Proving the ground-state spin of a ligand-bridged pair of spin-3/2 ions, with a hole as the crystal field varies

The cluster has seven orbitals and seven electrons, with model parameters in eV:
- ions A and B: orbitals d₁, d₂ and d₃ at ε = −16; U = 8, J = 1
- ligand L: orbital p at ε = 0; no interaction
Each atom has Σ εᵢnᵢ + U Σ nᵢ↑nᵢ↓, plus Kanamori's (U − 5J/2)nᵢnⱼ − 2J Sᵢ·Sⱼ + J(c†ᵢ↑c†ᵢ↓cⱼ↓cⱼ↑ + h.c.) for each pair of its orbitals. The hopping −t Σσ (c†ᵢσ cⱼσ + h.c.) has t = 1.2 for A(d₁)–L(p) and B(d₁)–L(p).

Let H(λ) be this Hamiltonian with λ eV added to the levels of A(d₁) and B(d₁). E(S) is the finite model's lowest energy with seven electrons and total spin S. Which spin is lowest at each point of 3 ≤ λ ≤ 6?

Lower bounds are rounded down (after a tiny safety margin that can shift even round values), intervals where the spin is proved are rounded inwards, and those that contain a crossing outwards. Percentages come from the printed intervals.

Values on a grid prove nothing in between, but each E is a minimum of functions linear in λ, and so is concave. It therefore lies above the chord through any two lower bounds, between their points, and below the straight line ⟨H(λ)⟩ of any one trial state, whose slope is that state's occupation of the raised orbitals. The lower bounds below come from verified Cholesky factorizations (the numbers of multiplets are 784 for S = 1/2, 392 for S = 3/2 and 48 for S = 5/2; 1.6 s in all), and the lines from the lowest state at each point, rounded upwards.

λ | E(1/2) ≥ | line above E(1/2) | E(3/2) ≥ | line above E(3/2) | E(5/2) ≥ | line above E(5/2) | other spins ≥
3 | −61.0366 | −66.685 + 1.8829λ | −61.1939 | −66.825 + 1.8771λ | −61.3405 | −66.9591 + 1.873λ | −60.0001
4 | −59.4217 | −62.9475 + 0.8815λ | −59.3977 | −62.8854 + 0.872λ | −59.5098 | −66.6476 + 1.7845λ | −58.0001
4.097 | −59.3368 | −62.8916 + 0.8677λ | −59.3138 | −62.8303 + 0.8584λ | −59.3371 | −66.6074 + 1.7746λ | −57.8061
4.5 | −58.9992 | −62.6302 + 0.807λ | −58.9798 | −62.5722 + 0.7984λ | −58.6307 | −66.4177 + 1.7305λ | −57.0001
4.8 | −58.7644 | −62.4021 + 0.7579λ | −58.7474 | −62.3467 + 0.7499λ | −58.1169 | −66.2518 + 1.6948λ | −56.4001
4.85 | −58.7267 | −62.3612 + 0.7494λ | −58.7290 | −59.3425 + 0.1266λ | −58.0323 | −66.222 + 1.6887λ | −56.3001
5 | −58.6794 | −59.2425 + 0.1127λ | −58.7105 | −59.3132 + 0.1206λ | −57.7804 | −66.1292 + 1.6698λ | −56.0001
6 | −58.5822 | −59.0848 + 0.0838λ | −58.6066 | −59.1434 + 0.0895λ | −56.3188 | −62.6197 + 1.0502λ | −54.0001

The lines above E(3/2) from λ = 5 and 6 meet at λ ≈ 5.460, at a height of −58.6547. The nearest rival chord, under E(1/2), is at −58.6347 there and clears both ends too, so S = 3/2 on that whole interval. Between λ = 4.5 and 4.097, the chord under E(5/2) minus the line −62.6302 + 0.807λ above E(1/2) goes from 0.3680 to −0.013179, which gives S = 1/2 from 4.5 down to 4.111. The points were chosen one at a time, each near the middle of a long stretch that was still open. Using every interval's chords and the lines from its two ends, they decide this much:

point added | proved | share of the range left open
3 and 6 | S = 5/2 on (3, 3.14); S = 3/2 on (5.97, 6) | 94%
4 | S = 5/2 on (3, 4.06); S = 3/2 on (5.93, 6) | 62%
5 | S = 5/2 on (3, 4.08); S = 1/2 on (4.11, 4.12); S = 3/2 on (4.96, 6) | 29%
4.5 | S = 5/2 on (3, 4.09); S = 1/2 on (4.11, 4.57); S = 3/2 on (4.95, 6) | 13%
4.8 | S = 5/2 on (3, 4.093); S = 1/2 on (4.101, 4.829); S = 3/2 on (4.899, 6) | 2.6%
4.85 | S = 5/2 on (3, 4.0935); S = 1/2 on (4.1008, 4.8437); S = 3/2 on (4.8472, 6) | 0.36%
4.097 | S = 5/2 on (3, 4.097); S = 1/2 on (4.0976, 4.8437); S = 3/2 on (4.8472, 6) | 0.14%

The sextet and the doublet cross somewhere in 4.0970 ≤ λ ≤ 4.0976. At λ = 4.097 their lines' slopes are 1.7746 and 0.8677, so raising λ favours the doublet. The doublet and the quartet cross somewhere in 4.8437 ≤ λ ≤ 4.8472. At λ = 4.85 their lines' slopes are 0.7494 and 0.1266, so raising λ favours the quartet.